Uncertainty principles compared for a quadratic-plus-sextic potential in two dimensions

(a) A particle in two dimensions has H = −∇² + V with V = r⁶/2 − 2r² (ħ²/2m = 1). E₀ is its lowest energy with angular momentum ℓ = 2. Find which inequalities for the kinetic energy T bound E₀, and how well.
(b) As in (a), with V = 2r⁶ − 2r².
(c) As in (a), with V = 4r⁶ − 2r².

Bounds are rounded outwards (lower ones down, upper ones up). Gaps and percentages come from the rounded numbers as printed.

(a) Writing ψ = r²e^(2iθ)f(r) makes f a radial function in 6 dimensions, with ∇²f = f″ + 5f′/r and weight r⁵.

The radial field r^q has divergence (q + 5)r^(q − 1), so Cauchy–Schwarz gives 4T⟨r^(2q)⟩ ≥ (q + 5)²⟨r^(q − 1)⟩². The power means ⟨r^k⟩^(1/k) grow with k.

Hardy, q = −1. T ≥ 4⟨1/r²⟩, so H ≥ U = r⁶/2 − 2r² + 4/r², and
  r²(U − 4/3) = r⁸/2 − 2r⁴ − 4r²/3 + 4 = (1/2)(r⁴ − 12/5)² + (2/5)(r² − 5/3)² + 2/225 ≥ 0
gives E₀ ≥ 4/3 > 1.33.

Coulomb, q = 0. With s = 1/⟨1/r⟩, T ≥ 25/(4s²). But ⟨r²⟩ ≥ s² points the wrong way for −2r², so the minimum of s⁶/2 − 2s² + 25/(4s²), about 2.731, is not shown to be a bound.

Heisenberg, q = 1. With s = √⟨r²⟩, T ≥ 9/s², while ⟨r⁶⟩ ≥ s⁶ and ⟨r²⟩ = s². So ⟨H⟩ ≥ F = s⁶/2 − 2s² + 9/s², and
  s²(F − 43/10) = s⁸/2 − 2s⁴ − 43s²/10 + 9 = (1/2)(s⁴ − 16/5)² + (6/5)(s² − 43/24)² + 67/2400 ≥ 0
gives E₀ ≥ 43/10 = 4.3.

Upper bound. The mean energy of any trial state is at least E₀. The state f = e^(−ar²/2) has ⟨rⁿ⁺²⟩/⟨rⁿ⟩ = (n + 6)/(2a), and kinetic energy 3a. So ⟨H⟩ = 3a + 30/a³ − 6/a, which has a minimum near a = 2.14, and a = 2 gives E₀ ≤ 6 + 15/4 − 3 = 27/4 = 6.75.

A more flexible state does better. Take f = (1 + 2r²)φ with φ = e^(−3r²/2), so that f′/φ = r − 6r³. Averaging over the normalized φ², ⟨rⁿ⁺²⟩/⟨rⁿ⟩ = (n + 6)/6, so ⟨r²⟩ = 1, ⟨r⁴⟩ = 4/3, ⟨r⁶⟩ = 20/9, ⟨r⁸⟩ = 40/9 and ⟨r¹⁰⟩ = 280/27. Then
  norm = ⟨4r⁴ + 4r² + 1⟩ = 16/3 + 4 + 1 = 31/3
  kinetic = ⟨36r⁶ − 12r⁴ + r²⟩ = 80 − 16 + 1 = 65
  potential = ⟨2r¹⁰ + 2r⁸ − 15r⁶/2 − 8r⁴ − 2r²⟩ = 560/27 + 80/9 − 50/3 − 32/3 − 2 = 8/27
and E₀ ≤ (65 + 8/27)/(31/3) = 1763/279 < 6.32.

So 4.30 ≤ E₀ ≤ 6.32, a gap of 26% of the height above the bottom of the well (7.77). Numerically (uncertified) E₀ ≈ 6.230. On the same scale the lower bounds 1.33 and 4.30 miss it by 63% and 25%, and the upper bounds 6.75 and 6.32 by 6.7% and 1.2%.

(b) Hardy, q = −1. T ≥ 4⟨1/r²⟩, so H ≥ U = 2r⁶ − 2r² + 4/r², and
  r²(U − 4) = 2r⁸ − 2r⁴ − 4r² + 4 = (r² − 1)²(2r⁴ + 4r² + 4) ≥ 0
gives E₀ ≥ 4.

Coulomb, q = 0. With s = 1/⟨1/r⟩, T ≥ 25/(4s²). But ⟨r²⟩ ≥ s² points the wrong way for −2r², so the minimum of 2s⁶ − 2s² + 25/(4s²), about 6.144, is not shown to be a bound.

Heisenberg, q = 1. With s = √⟨r²⟩, T ≥ 9/s², while ⟨r⁶⟩ ≥ s⁶ and ⟨r²⟩ = s². So ⟨H⟩ ≥ F = 2s⁶ − 2s² + 9/s², and
  s²(F − 171/20) = 2s⁸ − 2s⁴ − 171s²/20 + 9 = 2(s⁴ − 7/5)² + (18/5)(s² − 19/16)² + 11/3200 ≥ 0
gives E₀ ≥ 171/20 = 8.55.

Upper bound. The state f = e^(−ar²/2) has ⟨rⁿ⁺²⟩/⟨rⁿ⟩ = (n + 6)/(2a), and kinetic energy 3a. So ⟨H⟩ = 3a + 120/a³ − 6/a, which has a minimum near a = 3.16, and a = 3 gives E₀ ≤ 9 + 40/9 − 2 = 103/9 < 11.45.

A more flexible state does better. Take f = (1 + 3r²)φ with φ = e^(−9r²/4), so that f′/φ = 3r/2 − 27r³/2. Averaging over the normalized φ², ⟨rⁿ⁺²⟩/⟨rⁿ⟩ = (n + 6)/9, so ⟨r²⟩ = 2/3, ⟨r⁴⟩ = 16/27, ⟨r⁶⟩ = 160/243, ⟨r⁸⟩ = 640/729 and ⟨r¹⁰⟩ = 8960/6561. Then
  norm = ⟨9r⁴ + 6r² + 1⟩ = 16/3 + 4 + 1 = 31/3
  kinetic = ⟨729r⁶/4 − 81r⁴/2 + 9r²/4⟩ = 120 − 24 + 3/2 = 195/2
  potential = ⟨18r¹⁰ + 12r⁸ − 16r⁶ − 12r⁴ − 2r²⟩ = 17920/729 + 2560/243 − 2560/243 − 64/9 − 4/3 = 11764/729
and E₀ ≤ (195/2 + 11764/729)/(31/3) < 11.00.

So 8.55 ≤ E₀ ≤ 11.00, a gap of 21% of the height above the bottom of the well (11.7). Numerically (uncertified) E₀ ≈ 10.900. On the same scale the lower bounds 4.00 and 8.55 miss it by 59% and 20%, and the upper bounds 11.45 and 11.00 by 4.7% and 0.85%.

(c) Hardy, q = −1. T ≥ 4⟨1/r²⟩, so H ≥ U = 4r⁶ − 2r² + 4/r², and
  r²(U − 16/3) = 4r⁸ − 2r⁴ − 16r²/3 + 4 = r²(r² − 3/4)²(4r² + 6) + (19/4)(r² − 11/12)² + 5/576 ≥ 0
gives E₀ ≥ 16/3 > 5.33.

Coulomb, q = 0. With s = 1/⟨1/r⟩, T ≥ 25/(4s²). But ⟨r²⟩ ≥ s² points the wrong way for −2r², so the minimum of 4s⁶ − 2s² + 25/(4s²), about 8.060, is not shown to be a bound.

Heisenberg, q = 1. With s = √⟨r²⟩, T ≥ 9/s², while ⟨r⁶⟩ ≥ s⁶ and ⟨r²⟩ = s². So ⟨H⟩ ≥ F = 4s⁶ − 2s² + 9/s², and
  s²(F − 87/8) = 4s⁸ − 2s⁴ − 87s²/8 + 9 = (s² − 1)²(4s⁴ + 8s² + 239/32) + (81/32)(s² − 7/9)² ≥ 0
gives E₀ ≥ 87/8 > 10.87.

Upper bound. The state f = e^(−ar²/2) has ⟨rⁿ⁺²⟩/⟨rⁿ⟩ = (n + 6)/(2a), and kinetic energy 3a. So ⟨H⟩ = 3a + 240/a³ − 6/a, which has a minimum near a = 3.81, and a = 4 gives E₀ ≤ 12 + 15/4 − 3/2 = 57/4 = 14.25.

A more flexible state does better. Take f = (1 + 2r²)φ with φ = e^(−5r²/2), so that f′/φ = −10r³ − r. Averaging over the normalized φ², ⟨rⁿ⁺²⟩/⟨rⁿ⟩ = (n + 6)/10, so ⟨r²⟩ = 3/5, ⟨r⁴⟩ = 12/25, ⟨r⁶⟩ = 12/25, ⟨r⁸⟩ = 72/125 and ⟨r¹⁰⟩ = 504/625. Then
  norm = ⟨4r⁴ + 4r² + 1⟩ = 48/25 + 12/5 + 1 = 133/25
  kinetic = ⟨100r⁶ + 20r⁴ + r²⟩ = 48 + 48/5 + 3/5 = 291/5
  potential = ⟨16r¹⁰ + 16r⁸ − 4r⁶ − 8r⁴ − 2r²⟩ = 8064/625 + 1152/125 − 48/25 − 96/25 − 6/5 = 9474/625
and E₀ ≤ (291/5 + 9474/625)/(133/25) = 45849/3325 < 13.79.

So 10.87 ≤ E₀ ≤ 13.79, a gap of 21% of the height above the bottom of the well (14.2). Numerically (uncertified) E₀ ≈ 13.662. On the same scale the lower bounds 5.33 and 10.87 miss it by 59% and 20%, and the upper bounds 14.25 and 13.79 by 4.1% and 0.90%.